Concavity between exact solutions for a sextic potential in five dimensions

(a) A particle in five dimensions has H = −∇² + V with V = r⁶/16 + r⁴/4 − 8r²/3 (ħ²/2m = 1). E₀ is its lowest energy with angular momentum ℓ = 1. Enclose E₀ using nearby potentials whose lowest states are known in closed form.
(b) As in (a), with V = 9r⁶ + 3r⁴ − 139r²/4.

Bounds, including those on roots, are rounded outwards (lower ones down, upper ones up). Gaps and percentages come from the rounded numbers as printed.

(a) Writing ψ = rYf(r), with Y a spherical harmonic, makes f a radial function in 7 dimensions, with ∇²f = f″ + 6f′/r and weight r⁶.

Let λ be the coefficient of r² in V, here −8/3. The lowest level E(λ) is a minimum of linear functions, so it is concave. With φ = e^(−r⁴/16 − r²/4),
  Hφ = [(λ + 2)r² + 7/2]φ
  H(r²φ) = [(λ + 3)r⁴ + 11r²/2 − 14]φ
  H(r⁴φ) = [(λ + 4)r⁶ + 15r⁴/2 − 36r²]φ
At λ = −N − 2, H keeps polynomials of degree N in r², times φ. The N + 1 eigenfunctions so found have at most N nodes, so they are the lowest.

N = 0, λ = −2: E = 7/2.

N = 1, λ = −3: the matrix [[7/2, −14], [−1, 11/2]] has the characteristic polynomial E² − 9E + 21/4, with lowest root 9/2 − √15, between 0.627 and 0.6271.

N = 2, λ = −4: the matrix [[7/2, −14, 0], [−2, 11/2, −36], [0, −1, 15/2]] has the characteristic polynomial E³ − 33E²/2 + 91E/4 + 1533/8, with lowest root between −2.626 and −2.6259.

The chord from N = 0 to 1 lies under the curve, so E₀ ≥ (1/3)(3.5) + (2/3)(0.627) ≥ 1.5846. The chord from N = 2 to 1, continued, lies over it: E₀ ≤ (4/3)(0.6271) − (1/3)(−2.626) ≤ 1.7115.

A rough trial state does no better. Take f = φ = r^(5/2) e^(−r²), so that f′/φ = 5/(2r) − 2r. Averaging over the normalized φ², ⟨rⁿ⁺²⟩/⟨rⁿ⟩ = (n + 12)/4, so ⟨1/r²⟩ = 2/5, ⟨r²⟩ = 3, ⟨r⁴⟩ = 21/2 and ⟨r⁶⟩ = 42. Then
  kinetic = ⟨4r² − 10 + 25/(4r²)⟩ = 12 − 10 + 5/2 = 9/2
  potential = ⟨r⁶/16 + r⁴/4 − 8r²/3⟩ = 21/8 + 21/8 − 8 = −11/4
and E₀ ≤ 9/2 − 11/4 = 7/4 = 1.75.

So 1.5846 ≤ E₀ ≤ 1.7115, a gap of 2.2% of the height above the bottom of the well (5.77). Numerically (uncertified) E₀ ≈ 1.62505. On the same scale the lower bound misses it by 0.70%, and the upper bounds 1.7115 and 1.7500 by 1.5% and 2.2%.

(b) Let λ be the coefficient of r² in V, here −139/4. With φ = e^(−3r⁴/4 − r²/4),
  Hφ = [(λ + 107/4)r² + 7/2]φ
  H(r²φ) = [(λ + 155/4)r⁴ + 11r²/2 − 14]φ
  H(r⁴φ) = [(λ + 203/4)r⁶ + 15r⁴/2 − 36r²]φ
At λ = −12N − 107/4, H keeps polynomials of degree N in r², times φ.

N = 0, λ = −107/4: E = 7/2.

N = 1, λ = −155/4: the matrix [[7/2, −14], [−12, 11/2]] has the characteristic polynomial (2E − 35)(2E + 17)/4, with lowest root −17/2.

N = 2, λ = −203/4: the matrix [[7/2, −14, 0], [−24, 11/2, −36], [0, −12, 15/2]] has the characteristic polynomial E³ − 33E²/2 − 2725E/4 + 31101/8, with lowest root between −22.1597 and −22.1596.

The chord from N = 0 to 1 lies under the curve, so E₀ ≥ (1/3)(3.5) + (2/3)(−8.5) ≥ −4.5. The chord from N = 2 to 1, continued, lies over it: E₀ ≤ (4/3)(−8.5) − (1/3)(−22.1597) ≤ −3.9467.

A rough trial state does no better. Take f = φ = r^(7/2) e^(−7r²/2), so that f′/φ = 7/(2r) − 7r. Averaging over the normalized φ², ⟨rⁿ⁺²⟩/⟨rⁿ⟩ = (n + 14)/14, so ⟨1/r²⟩ = 7/6, ⟨r²⟩ = 1, ⟨r⁴⟩ = 8/7 and ⟨r⁶⟩ = 72/49. Then
  kinetic = ⟨49r² − 49 + 49/(4r²)⟩ = 49 − 49 + 343/24 = 343/24
  potential = ⟨9r⁶ + 3r⁴ − 139r²/4⟩ = 648/49 + 24/7 − 139/4 = −3547/196
and E₀ ≤ 343/24 − 3547/196 = −4475/1176 < −3.8052.

So −4.5000 ≤ E₀ ≤ −3.9467, a gap of 3.0% of the height above the bottom of the well (18.5). Numerically (uncertified) E₀ ≈ −4.31878. On the same scale the lower bound misses it by 0.98%, and the upper bounds −3.9467 and −3.8052 by 2.0% and 2.8%.